Classical spins with Dzyaloshinskii–Moriya terms on the square lattice, with J₁, D₁ and J₃

The infinite square lattice consists of the integer points (x, y), with metric R² = x² + y². Each site has a classical unit vector S in three dimensions, and each pair of class 1 has the energy J₁ S·S′ + D₁ n·(S×S′) and each pair of class 3 has the energy J₃ S·S′. For the separation (x, y) from S to S′, n is the shortest integer vector along (x, y, 0).

class | R² | example | pairs per site
1 | 1 | (0,0) to (1,0) | 2
3 | 4 | (0,0) to (2,0) | 2

Bound the ground-state energy per site, E₀, for (J₁, D₁, J₃) = (5, −3, −1), (−1, −3, 1), (−4, 2, 1) and (2, −1, −1).

Decimal bounds are rounded outwards (lower ones down, upper ones up). Gaps come from the printed bounds.

The Luttinger–Tisza method relaxes |S| = 1 on every site to ⟨|S|²⟩ = 1 on average. The energy is then a quadratic form in Fourier modes, so E₀ ≥ min λ(k), where λ is the lowest eigenvalue of Λ = ½ Σ M e^(ik·r), summed over the separations r, with M the matrix of a bond S·MS′. Here k·r = ux + vy. The nonzero upper entries are
Λ(x,x) = Λ(y,y) = Λ(z,z) = J₁(cos u + cos v) + J₃(cos 2u + cos 2v)
Λ(x,z) = −D₁ i sin v
Λ(y,z) = D₁ i sin u

Symmetric points of the zone, with some exact eigenvalues, are:
k₁ = (0°, 0°): 2J₁ + 2J₃ (×3)
k₂ = (180°, 0°): 2J₃ (×3)
k₃ = (180°, 180°): 2J₃ − 2J₁ (×3)

For (5, −3, −1), the largest singular value of M is √34 in class 1 and 1 in class 3, so term by term E₀ ≥ −2·√34 − 2·1 ≥ −13.67.
In floating point, λ = 8, −2, −12 at the symmetric points. The least found is −12.4962, at k = (166.6°, 166.6°). A grid of N steps along each reciprocal period misses at most B(2π/N)²/8, where B sums bounds on Λ's second derivatives in those phases. With B = 24, the grids N = 8, 64, 8192 (refined only where needed, in interval arithmetic) have the least λ = −12, −12.4932, −12.49615, and so prove E₀ ≥ −13.9, −12.523, −12.4962.
Coplanar spins at azimuth k·r on the site at r, with k = (166.6°, 166.6°), all at polar angle 90° (as whenever none is given), turning right-handedly about (1,1,0) and averaged over a common phase, have energies per site, coupling by coupling, of (−9.72776, −0.98322, −1.78517) and E ≤ −12.4961. So −12.4962 ≤ E₀ ≤ −12.4961. Relative to the size of the upper bound, the gaps were 9.4% (terms) and 0.00080% (Luttinger–Tisza, all from the grid and rounding).

For (−1, −3, 1), the largest singular value of M is √10 in class 1 and 1 in class 3, so term by term E₀ ≥ −2·√10 − 2·1 ≥ −8.33.
Here λ = 0, 2, 4 at the symmetric points. The least found is −6.4056, at k = (80.6°, 80.6°). With B = 16, the grids N = 8, 64, 8192 have the least λ = −6.2426, −6.3991, −6.4056, and so prove E₀ ≥ −7.5, −6.419, −6.4057.
Coplanar spins with k = (80.6°, 80.6°), turning right-handedly about (1,1,0) and averaged over a common phase, have energies (−0.32665, −4.18567, −1.89330) and E ≤ −6.4056. So −6.4057 ≤ E₀ ≤ −6.4056. The gaps were 30% (terms) and 0.0016% (Luttinger–Tisza, all from the grid and rounding).

For (−4, 2, 1), the largest singular value of M is √20 in class 1 and 1 in class 3, so term by term E₀ ≥ −2·√20 − 2·1 ≥ −10.95.
Here λ = −6, 2, 10 at the symmetric points. The least found is −7.6644, at k = (47.5°, 47.5°). With B = 20, the grids N = 8, 64, 8192 have the least λ = −7.6569, −7.6569, −7.66437, and so prove E₀ ≥ −9.2, −7.681, −7.6644.
Coplanar spins with k = (−47.5°, 47.5°), turning right-handedly about (1,−1,0) and averaged over a common phase, have energies (−5.4047, −2.0853, −0.1743) and E ≤ −7.6643. So −7.6644 ≤ E₀ ≤ −7.6643. The gaps were 43% (terms) and 0.0013% (Luttinger–Tisza, all from the grid and rounding).

For (2, −1, −1), the largest singular value of M is √5 in class 1 and 1 in class 3, so term by term E₀ ≥ −2·√5 − 2·1 ≥ −6.48.
Here λ = 2, −2, −6 at the symmetric points. The least found is −6.0832, at k = (173.2°, 173.2°). With B = 14, the grids N = 8, 64, 8192 have the least λ = −6, −6.0809, −6.0832, and so prove E₀ ≥ −7.08, −6.098, −6.0833.
Coplanar spins with k = (173.2°, 173.2°), turning right-handedly about (1,1,0) and averaged over a common phase, have energies (−3.9719, −0.1674, −1.9439) and E ≤ −6.0832. So −6.0833 ≤ E₀ ≤ −6.0832. The gaps were 6.5% (terms) and 0.0016% (Luttinger–Tisza, all from the grid and rounding).